The saturation field of a Heisenberg magnet on an infinite decorated chain of three sites per cell

Site i has spin sᵢ and spin vector Sᵢ (ħ = 1). H is the sum of h over all shifts of the site numbers by multiples of 3. When −BΣᵢ Sᵢᶻ is added, the fully polarized state is a ground state exactly when B ≥ B*. Enclose B* for
  (a) h = 2S₁·S₃ + 2S₁·S₄ + 2S₂·S₃ + S₂·S₄ + 2S₂·S₅ + 2S₃·S₅, with all spins 1/2
  (b) h = 3S₁·S₃ + 3S₁·S₄ + S₂·S₃ + 2S₂·S₄ + 3S₂·S₅ + S₃·S₅, with all spins 1/2
  (c) h = S₁·S₃ + S₁·S₄ + S₂·S₃ + S₂·S₄ + S₂·S₅ + S₃·S₅, with spin 1/2 on site 1; 1 on sites 2 and 3
  (d) h = 3S₁·S₃ + S₁·S₄ + 3S₂·S₃ + S₂·S₄ + 3S₂·S₅ + 2S₃·S₅, with spin 1/2 on sites 1 and 2; 3/2 on site 3

Bounds are rounded outwards (lower ones down, upper ones up). Percentages come from the rounded numbers as printed.

(a) Put nᵢ = sᵢ − Sᵢᶻ ≥ 0 and let J be the couplings. Counted from the polarized state, the energy is Σ Jnᵢnⱼ + Σ (B − Σⱼ Jsⱼ)nᵢ plus the transverse exchange. With |A|² = A†A, that exchange is the cross part of W/2, where
  W = (11/50)|S₁⁺ + 2S₃⁺|² + (13/25)|S₁⁺ + 3S₃⁺|² + 2|S₁⁺ + S₄⁺|² + (8/25)|S₂⁺ + 2S₄⁺|² + (3/50)|2S₂⁺ + 3S₄⁺|² + 2|S₂⁺ + S₃⁺ + S₅⁺|² + translates.
The rest of W is Σ κᵢSᵢ⁻Sᵢ⁺, and Sᵢ⁻Sᵢ⁺ = nᵢ(2sᵢ + 1 − nᵢ) ≤ 2sᵢnᵢ. Both W and Σ Jnᵢnⱼ are nonnegative and can be dropped. So no number of flips lowers the energy once B ≥ Σⱼ Jsⱼ + κᵢsᵢ at every site:
site | Σⱼ Jsⱼ | κᵢ | field
1 | 7/2 | 11/50 + 13/25 + 2 + 2 + 32/25 + 27/50 = 164/25 | 339/50
2 | 9/2 | 8/25 + 6/25 + 2 + 2 = 114/25 | 339/50
3 | 3 | 22/25 + 117/25 + 2 = 189/25 | 339/50
So B* ≤ 339/50.

One magnon, made by Σ uᵢSᵢ⁻, lowers the energy if B < Σ Jsᵢsⱼ(uᵢ − uⱼ)²/Σ sᵢuᵢ². With u = (3, 6, −1), changing sign from cell to cell,
  B* ≥ [(1/2)·4² + (1/2)·6² + (1/2)·7² + (1/4)·9² + (1/2)·12² + (1/2)·5²]/[(1/2)·3² + (1/2)·6² + (1/2)·1²] = 27/4 = 6.75.

Hence 6.75 ≤ B* ≤ 6.78, a gap of 0.44% of the lower bound.

(b) Now
  W = (3/4)|S₁⁺ + 4S₃⁺|² + 3|S₁⁺ + S₄⁺|² + (1/16)|2S₂⁺ + S₄⁺|² + (5/16)|3S₂⁺ + 2S₄⁺|² + 2|S₂⁺ + S₅⁺|² + |S₂⁺ + S₃⁺ + S₅⁺|² + translates.
It is enough that B reach these fields:
site | Σⱼ Jsⱼ | κᵢ | field
1 | 11/2 | 3/4 + 3 + 3 + 1/16 + 5/4 = 129/16 | 305/32
2 | 5 | 1/4 + 45/16 + 2 + 2 + 1 + 1 = 145/16 | 305/32
3 | 5/2 | 12 + 1 = 13 | 9
So B* ≤ 305/32.

With u = (4, 3, −1), changing sign from cell to cell,
  B* ≥ [(3/4)·5² + (3/4)·8² + (1/4)·4² + (1/2)·7² + (3/4)·6² + (1/4)·2²]/[(1/2)·4² + (1/2)·3² + (1/2)·1²] = 493/52 ≥ 9.4807.

Hence 9.4807 ≤ B* ≤ 9.5313, a gap of 0.53% of the lower bound.

(c) Now
  W = |S₁⁺ + S₃⁺|² + |S₁⁺ + S₄⁺|² + (1/4)|S₂⁺ + 4S₄⁺|² + |S₂⁺ + S₃⁺ + S₅⁺|² + translates.
It is enough that B reach these fields:
site | Σⱼ Jsⱼ | κᵢ | field
1 | 3 | 1 + 1 + 1 + 4 = 7 | 13/2
2 | 9/2 | 1/4 + 1 + 1 = 9/4 | 27/4
3 | 5/2 | 1 + 1 = 2 | 9/2
So B* ≤ 27/4.

With u = (1, 3, 0), changing sign from cell to cell,
  B* ≥ [(1/2)·1² + (1/4)·2² + 2·3² + (1/2)·4² + 6²]/[(1/2)·1² + 3²] = 127/19 ≥ 6.6842.

Hence 6.6842 ≤ B* ≤ 6.75, a gap of 0.98% of the lower bound.

(d) Now
  W = (3/2)|2S₁⁺ + S₃⁺|² + |S₁⁺ + S₄⁺|² + (1/4)|S₂⁺ + 4S₃⁺|² + (1/4)|S₂⁺ + 4S₄⁺|² + (1/3)|3S₂⁺ + 2S₃⁺ + 3S₅⁺|² + translates.
It is enough that B reach these fields:
site | Σⱼ Jsⱼ | κᵢ | field
1 | 6 | 6 + 1 + 1 + 4 = 12 | 12
2 | 11 | 1/4 + 1/4 + 3 + 3 = 13/2 | 57/4
3 | 4 | 3/2 + 4 + 4/3 = 41/6 | 57/4
So B* ≤ 57/4.

With u = (1, 8, −1), changing sign from cell to cell,
  B* ≥ [(5/2)·2² + (5/2)·9² + (3/4)·16² + (3/2)·7²]/[2·1² + (1/2)·8²] = 239/17 ≥ 14.0588.

Hence 14.0588 ≤ B* ≤ 14.25, a gap of 1.4% of the lower bound.